Critical couplings of the finite-range well 1/r^(3/2) in two dimensions, from Birman–Schwinger traces

In the continuum in two dimensions, H = −∇² − g v(r) (ħ = 1, mass ½), with v(r) = 1/r^(3/2) for r < 1 and v = 0 beyond. Bound states with |m| = 1 appear at couplings g₁ < g₂ < …. Bound the first two from the sums Tₙ = Σⱼ gⱼ⁻ⁿ, then repeat for |m| = 2 and for |m| = 3.

Bounds are rounded outwards (lower ones down, upper ones up). Percentages come from the printed numbers.

At zero energy the radial function is r f, with f″ + 3f′/r = −g v f and f(0) = 1. It joins 1/r at r = 1 when the Jost function D(g) = f(1) + f′(1)/2 vanishes. In f = Σ(−g)ⁿfₙ, with f₀ = 1, the step from v fₙ to fₙ₊₁ turns r^p into r^(p+2)/((p + 2)(p + 4)). With D = Σ(−g)ⁿdₙ, so that dₙ₊₁ = ∫₀¹ r v fₙ dr/2:

v f₀ = 1/r^(3/2)
f₁ = 4√r/5
d₁ = 1
v f₁ = 4/(5r)
f₂ = 4r/15
d₂ = 2/5 = 0.4
v f₂ = 4/(15√r)
f₃ = 16r^(3/2)/315
d₃ = 4/45 ≈ 0.08888889
v f₃ = 16/315
f₄ = 2r²/315
d₄ = 4/315 ≈ 0.01269841
d₅ = 2/1575, d₆ = 4/42525

Decimals are shown rounded, and later steps use unrounded values. D is the determinant Π(1 − g/gⱼ) of a positive kernel, so T₁ = d₁, T₂ = d₁T₁ − 2d₂, and so on by Newton's identities:

T₂ = 1 − 4/5 = 1/5 = 0.2
T₃ = 1/5 − 2/5 + 4/15 = 1/15 ≈ 0.06666667
T₄ = 1/15 − 2/25 + 4/45 − 16/315 = 13/525 ≈ 0.02476190
T₅ ≈ 0.009523810, T₆ ≈ 0.003710758

Positivity means Tₙ^(−1/n) < g₁ < Tₙ₋₁/Tₙ. By Bonferroni's inequalities, the first zero of D cut off at order n is a lower bound for odd n and an upper one for even n. A validated node count gives 2.54415 < g₁ < 2.54416, and brackets give each printed bound's relative error, from the middle of that interval.

n | Tₙ^(−1/n) | Tₙ₋₁/Tₙ | zero at order n
1 | 1.00 (61%) | none | 1.00 (61%)
2 | 2.23 (12%) | 5.00 (97%) | none
3 | 2.466 (3.1%) | 3.00 (18%) | 1.74 (32%)
4 | 2.520 (0.95%) | 2.70 (6.1%) | none
5 | 2.5365 (0.30%) | 2.600 (2.2%) | 2.36 (7.2%)
6 | 2.5414 (0.11%) | 2.567 (0.90%) | 2.604 (2.4%)

Four traces also define a 2×2 Ritz problem, (T₁ − gT₂)(T₃ − gT₄) = (T₂ − gT₃)², or g² − (45/2)g + 105/2 = 0. Its roots G₁ ≈ 2.64404 and G₂ ≈ 19.856 give g₁ ≤ 2.645, 1.5 times closer than T₃/T₄, and g₂ ≤ 19.9. Taking G₂⁻⁴ ≈ 6.43×10⁻⁶ out of T₄ raises that trace's bound from 2.52089 to g₁ ≥ 2.52105, which removes 0.69% of its error. Taking G₁⁻³ ≈ 0.054100 out of T₃ gives g₂ ≥ 4.30, which is 28% below the node count's g₂ ≈ 5.9548.

For |m| = 2, the divisor is (p + 2)(p + 6) and D = f(1) + f′(1)/4:
v f₀ = 1/r^(3/2)
f₁ = 4√r/9
d₁ = 1/2 = 0.5
v f₁ = 4/(9r)
f₂ = 4r/45
d₂ = 1/9 ≈ 0.1111111
v f₂ = 4/(45√r)
f₃ = 16r^(3/2)/1485
d₃ = 2/135 ≈ 0.01481481
v f₃ = 16/1485
f₄ = 4r²/4455
d₄ = 2/1485 ≈ 0.001346801
T₂ = 1/4 − 2/9 = 1/36 ≈ 0.02777778
T₃ = 1/72 − 1/18 + 2/45 = 1/360 ≈ 0.002777778
T₄ = 1/720 − 1/324 + 1/135 − 8/1485 = 23/71280 ≈ 0.0003226712
Then g² − (135/2)g + 495 = 0, so 7.46 ≤ g₁ ≤ 8.38 and, from T₃, 9.7 ≤ g₂ ≤ 59.2.

For |m| = 3, the divisor is (p + 2)(p + 8) and D = f(1) + f′(1)/6:
v f₀ = 1/r^(3/2)
f₁ = 4√r/13
d₁ = 1/3 ≈ 0.3333333
v f₁ = 4/(13r)
f₂ = 4r/91
d₂ = 2/39 ≈ 0.05128205
v f₂ = 4/(91√r)
f₃ = 16r^(3/2)/4095
d₃ = 4/819 ≈ 0.004884005
v f₃ = 16/4095
f₄ = r²/4095
d₄ = 4/12285 ≈ 0.0003256003
T₂ = 1/9 − 4/39 = 1/117 ≈ 0.008547009
T₃ = 1/351 − 2/117 + 4/273 = 1/2457 ≈ 0.0004070004
T₄ = 1/7371 − 2/4563 + 4/2457 − 16/12285 = 11/479115 ≈ 0.00002295900
Then g² − (273/2)g + 4095/2 = 0, so 14.44 ≤ g₁ ≤ 17.2 and, from T₄, 17.2 ≤ g₂ ≤ 119.4.

In these two cases node counts give g₁ ≈ 7.6817 and 15.190, and g₂ ≈ 13.729 and 24.049, so g₂/g₁ goes from 2.34 to 1.79 and 1.58. Bargmann's 1/T₁ now falls short of g₁ by 74% and 80%, and T₂^(−1/2) by 22% and 29%. These intervals don't order the second |m| = 1 level and the first |m| = 3 level, which the node count puts at g ≈ 5.9548 and 15.190.